The saturation field of the Hubbard model on the honeycomb bilayer

Spin-½ electrons move on an infinite two-dimensional lattice with sites A, B, C and D in each cell. Each cell's bonds, with the far end's cell offset in brackets, are of two types:
  α: A–B, C–D, B–A(1,0), D–C(1,0), B–A(0,1), D–C(0,1), with t = 1
  β (between the layers): A–C, B–D, with t = 1.5
Each site has four bonds.

  H = −Σ_bonds t T_ij + Σ_sites U d_i,

with T_ij = Σ_σ (c†_iσ c_jσ + h.c.), n_i = n_i↑ + n_i↓ and d_i = n_i↑ n_i↓. Here U = 4. There is n = 1 electron per site. A field adds −ω times the total Sᶻ. What is the least ω = ω_c at which the state with all spins up is a ground state?

Bounds are rounded outwards (lower ones down, upper ones up), and Lanczos's values of Δ up; a tiny safety margin can shift even round values. Percentages come from the printed bounds.

A lower bound on ω_c. The polarized state cannot hop, and is an eigenstate of H with energy 0 per site. If one flipped spin changes H by Δ, a dilute gas of them wins for ω < −Δ. Apply S⁻_A − S⁻_B − S⁻_C + S⁻_D, summed over the cells R with phase exp(ik·R) at k = (0, 0). Lanczos's recursion from this state has the diagonal elements 0, 4, 4, 4, 4 and squared couplings 21, 176/7, 1305/77, ≈26.278. Numbers marked ≈ are rounded from exact fractions, which the later steps use. Two vectors give Δ = 2 − √(4 + 21) ≤ −3.0000, and further ones −4.1481, −4.5112 and −4.7516.
A larger basis has every configuration, up to translation, that H reaches in a few steps from a flip within one site. With 116 of them, the lowest Δ is about −4.563 at k = (0, 0), −4.289 at (0, π/2), −3.797 at (0, π), −4.201 at (π/3, −π/3), −3.392 at (2π/3, −2π/3), −4.098 at (2π/3, 2π/3) and −3.811 at (π, π/2). At k = (0, 0) the proved bounds are:
steps | configurations | ω_c is at least
1 | 20 | 2.9999
2 | 56 | 4.1489
3 | 116 | 4.5633
4 | 200 | 4.8104
6 | 440 | 4.9733
8 | 776 | 5.0248
The flip can also fall apart. A hole at k = (0, 0) changes H by at most −4.5000, and a distant down electron at k = (0, 0) by at most −0.5000, so ω_c ≥ 5, which is no better.

An upper bound. Spread the terms of one cell of H − ωSᶻ − μ Σ n_i over equivalent places in a cluster operator h, or in several (I, II, …). The whole is then a positive sum of symmetric copies of these, so if all spins up is lowest in each, it is an exact ground state. The table has the least ω for which this was proved, with each type of term's total shared equally and with the shares optimized. In equal sharing, each of several clusters counts once for every symmetric copy that it has per cell. All sites are equivalent. Sites are named by position, so B10 is site B of cell (1,0).
row | sites | bonds | equal weights | optimized | excess over 5.0248 | seconds
(a) | A00 C00; A00 B00 | 1β; 1α | 10.166 | 7.220 | 44% | 0.1
(b) | A00 B00 C00 | 1α 1β | 8.004 | 6.619 | 32% | 0.1
(c) | A00 B00 C00 D00 | 2α 2β | 6.356 | 6.356 | 26% | <0.1
(d) | A00 B00 D00 A01 | 2α 1β | 8.001 | 6.292 | 25% | 0.1
(e) | A00 B00 C00 D00 A01 | 3α 2β | 6.788 | 6.107 | 22% | 0.5
(f) | A00 B00 D00 A01 A10 | 3α 1β | 9.002 | 6.084 | 21% | 0.2
(g) | A00 B00 C00 D00 A01 C01 | 4α 3β | 6.440 | 5.971 | 19% | 0.8
(h) | A00 B00 C00 D00 A01 A10 | 4α 2β | 7.494 | 5.952 | 18% | 1
(i) | A00 B00 C00 D00 A01 C01 A10 | 5α 3β | 6.988 | 5.852 | 16% | 3

Row (a), with sites numbered from 1 as listed, has bonds β 12 in I and α 12 in II. At ω = 7.22 and μ = 1.174, take
  h on I = −3 T_12 + 5.333(d_1 + d_2)/2 − 1.344(n_1 + n_2)/2 − 9.627(Sᶻ_1 + Sᶻ_2)/2.
  h on II = −6 T_12 + 10.667(d_1 + d_2)/2 − 3.352(n_1 + n_2)/2 − 19.253(Sᶻ_1 + Sᶻ_2)/2.
All spins up has −6.1575 and −12.9785. With Sᶻ lower by ½, 1, 3/2, … the lowest levels exceed that by about 0.08, 0.0004, 4.89, 9.63 on I; 0.49, 0.0005, 10.12, 19.25 on II. So ω_c ≤ 7.22.

Row (b) has bonds α 12, β 13. At ω = 6.62 and μ = 1.816, take
  h = −6 T_12 − 3 T_13 + 11.238 d_1 + 5.332 d_2 − 0.57 d_3 − 5.374 n_1 − 2.421 n_2 + 0.531 n_3 − 13.239 Sᶻ_1 − 8.827 Sᶻ_2 − 4.414 Sᶻ_3.
All spins up has −20.504. The levels exceed that by about 0.24, 0.002, 2.53, 5.42, 18.06, 26.48. So ω_c ≤ 6.62. The table's 6.619 has a separate certificate, not shown, with less rounded coefficients.

Row (e) has bonds α 12 25 34, β 13 24. At ω = 6.11 and μ = 2, take
  h = −3.063 T_12 − 2.669 T_25 − 0.268 T_34 − 0.335 T_13 − 2.665 T_24 + 2.815 d_1 + 9.423 d_2 − 0.553 d_3 + 2.414 d_4 + 1.901 d_5 − 1.408 n_1 − 4.711 n_2 + 0.276 n_3 − 1.207 n_4 − 0.95 n_5 − 4.643 Sᶻ_1 − 11.396 Sᶻ_2 − 0.823 Sᶻ_3 − 3.937 Sᶻ_4 − 3.641 Sᶻ_5.
All spins up has −20.22. The levels exceed that by about 0.0007, 0.003, 0.28, 0.98, 3.34, 4.61, 7.33, 8.54, 18.65, 24.44. So ω_c ≤ 6.11. The table's 6.107 has a separate certificate.

Row (g) has bonds α 12 25 34 46, β 13 24 56. At ω = 5.98 and μ = 2, take
  h = −6(T_12 + T_25 + T_34 + T_46)/4 − 0.546(T_13 + T_56)/2 − 2.454 T_24 + 4.609(d_1 + d_3 + d_5 + d_6)/4 + 11.391(d_2 + d_4)/2 − 2.305(n_1 + n_3 + n_5 + n_6)/4 − 5.695(n_2 + n_4)/2 − 9.503(Sᶻ_1 + Sᶻ_3 + Sᶻ_5 + Sᶻ_6)/4 − 14.417(Sᶻ_2 + Sᶻ_4)/2.
All spins up has −19.96. The levels exceed that by about 0.28, 0.006, 1.16, 1.77, 3.02, 3.70, 5.15, 6.15, 10.04, 12.51, 19.45, 23.92. So ω_c ≤ 5.98. The table's 5.971 has a separate certificate.

Row (i) is best, and equal weights reach only 6.356. Result: 5.0248 ≤ ω_c ≤ 5.852. So no larger complex can lie more than 0.8272 per flip below the best of the trial states. The upper bound comes from row (i), by a separate certificate that is not shown.